Seven quantum particles joined as a network of 9 bonds: bounds from springs

Seven distinguishable particles of mass 1 move in the one-dimensional continuum at zero total momentum. They are bonded along 12, 15, 16, 17, 23, 26, 34, 36, 45, and H = Σpᵢ²/2mᵢ + Σ_bonds v(r), with ħ = 1. Bound the ground-state energy E for v = ln r and v = r.

Bounds are rounded outwards (lower ones down, upper ones up), and the constants in their formulas in the safe direction; error margins can move even an exact value by one in its last digit. Percentages come from the printed numbers.

If the kinetic energy is at least Σap², with each p conjugate to its bond, then E is at least the sum of the lowest levels e(a) of ap² + v. The naive split divides each particle's 1/2m equally among its bonds. Any springs kr²/2 on the bonds give a split that wastes nothing: if their ground state has ⟨r²⟩ = (1/2)D on a bond, then a = kD²/2 and p = Σₗ⟨rₗ·r⟩pₗ/⟨r²⟩ (optimized Hall–Post). In the tables D, a and e are rounded down in turn, and sums count each bond of a row. For k = 1 the normal modes' z = ω² solve (z − 4)(z⁵ − 14z⁴ + 71z³ − 160z² + 159z − 56) = 0, and are 0.821, 1.30, 2.33, 4, 4.21, 5.34, so Σω = ΣD ≈ 9.94.
bonds | naive a | D | a
12, 16 | 1/8 + 1/6 = 7/24 | 1.014075 | 0.514174
15 | 1/8 + 1/4 = 3/8 | 1.146974 | 0.657774
17 | 1/8 + 1/2 = 5/8 | 1.303412 | 0.849441
23, 36 | 1/6 + 1/6 = 1/3 | 1.039003 | 0.539763
26 | 1/6 + 1/6 = 1/3 | 0.999999 | 0.499999
34 | 1/6 + 1/4 = 5/12 | 1.173792 | 0.688893
45 | 1/4 + 1/4 = 1/2 | 1.205492 | 0.726605

For v = ln r, scaling gives e(a) ≥ −0.529838 + (ln a)/2. The best springs obey k ∝ 1/D, solved by iteration (0.06 s) and rounded.
bond | naive e | e at k = 1 | tuned k | D | a | e
12 (×2) | −1.1460 | −0.86244 | 0.97 | 1.04481 | 0.52943 | −0.84782
15 | −1.0203 | −0.73929 | 0.78 | 1.29381 | 0.65283 | −0.74306
17 | −0.7649 | −0.61143 | 0.62 | 1.63171 | 0.82536 | −0.62581
23 (×2) | −1.0792 | −0.83816 | 0.94 | 1.07611 | 0.54426 | −0.83401
26 | −1.0792 | −0.87642 | 1 | 1.01144 | 0.51150 | −0.86505
34 | −0.9676 | −0.71618 | 0.76 | 1.33043 | 0.67261 | −0.72814
45 | −0.8765 | −0.68953 | 0.72 | 1.40018 | 0.70578 | −0.70407
Summing over bonds gives E ≥ −9.1589 (naive), −7.03405 (k = 1) and −7.02979 (tuned k). Parabolas α + 3.91 kr²/2 that touch v lie above it, so envelope theory gives Σα + (1/2)Σω ≤ −9.8788 + 4.5508 × √3.91, and E ≤ −0.8801. A Gaussian with variances sD has ⟨H⟩ ≤ 1.1377/s + 4.5 ln s − 4.9090, so E ≤ −6.5968 at s = 0.253. Write it as exp(−ρ²/4s). Any function of this hyperradius ρ sees at most −0.75847∇² + 9 ln ρ − 12.180 in 6 dimensions, the operator that reproduces those terms, so E ≤ −6.7121.
Thus −7.02979 ≤ E ≤ −6.7121. Relative to ⟨T⟩ = 4.5, the three splits fall short by 54%, 7.2% and 7.1%, and the envelope misses by 130%. Tuning the springs closes 1% of the gap left at k = 1.

For v = r, scaling gives e(a) ≥ 1.01879 a^(1/3). The best springs obey k ∝ 1/√D, solved by iteration (0.06 s) and rounded.
bond | naive e | e at k = 1 | tuned k | D | a | e
12 (×2) | 0.6756 | 0.816183 | 0.99 | 1.024826 | 0.519882 | 0.819193
15 | 0.7346 | 0.886020 | 0.92 | 1.195339 | 0.657264 | 0.885791
17 | 0.8710 | 0.964855 | 0.84 | 1.414703 | 0.840581 | 0.961489
23 (×2) | 0.7063 | 0.829505 | 0.98 | 1.051667 | 0.541941 | 0.830619
26 | 0.7063 | 0.808613 | 1 | 1.003771 | 0.503778 | 0.810645
34 | 0.7609 | 0.899777 | 0.9 | 1.230338 | 0.681179 | 0.896406
45 | 0.8086 | 0.915905 | 0.89 | 1.271536 | 0.719477 | 0.912900
Summing over bonds gives E ≥ 6.6452 (naive), 7.766546 (k = 1) and 7.766855 (tuned k). Parabolas α + 1.58 kr²/2 that touch v lie above it, so envelope theory gives Σα + (1/2)Σω ≤ 3.0295 + 4.8107 × √1.58, and E ≤ 9.0765. A Gaussian with variances sD has ⟨H⟩ ≤ 1.2027/s + 7.6575 √s, so E ≤ 7.8081 at s = 0.462. Functions of its hyperradius see at most −0.80180∇² + 3.2586 ρ in 6 dimensions, so E ≤ 7.7952.
Thus 7.766855 ≤ E ≤ 7.7952. Relative to the best upper bound, the three splits fall short by 15%, 0.37% and 0.36%, and the envelope misses by 16%. Tuning the springs closes 1% of the gap left at k = 1.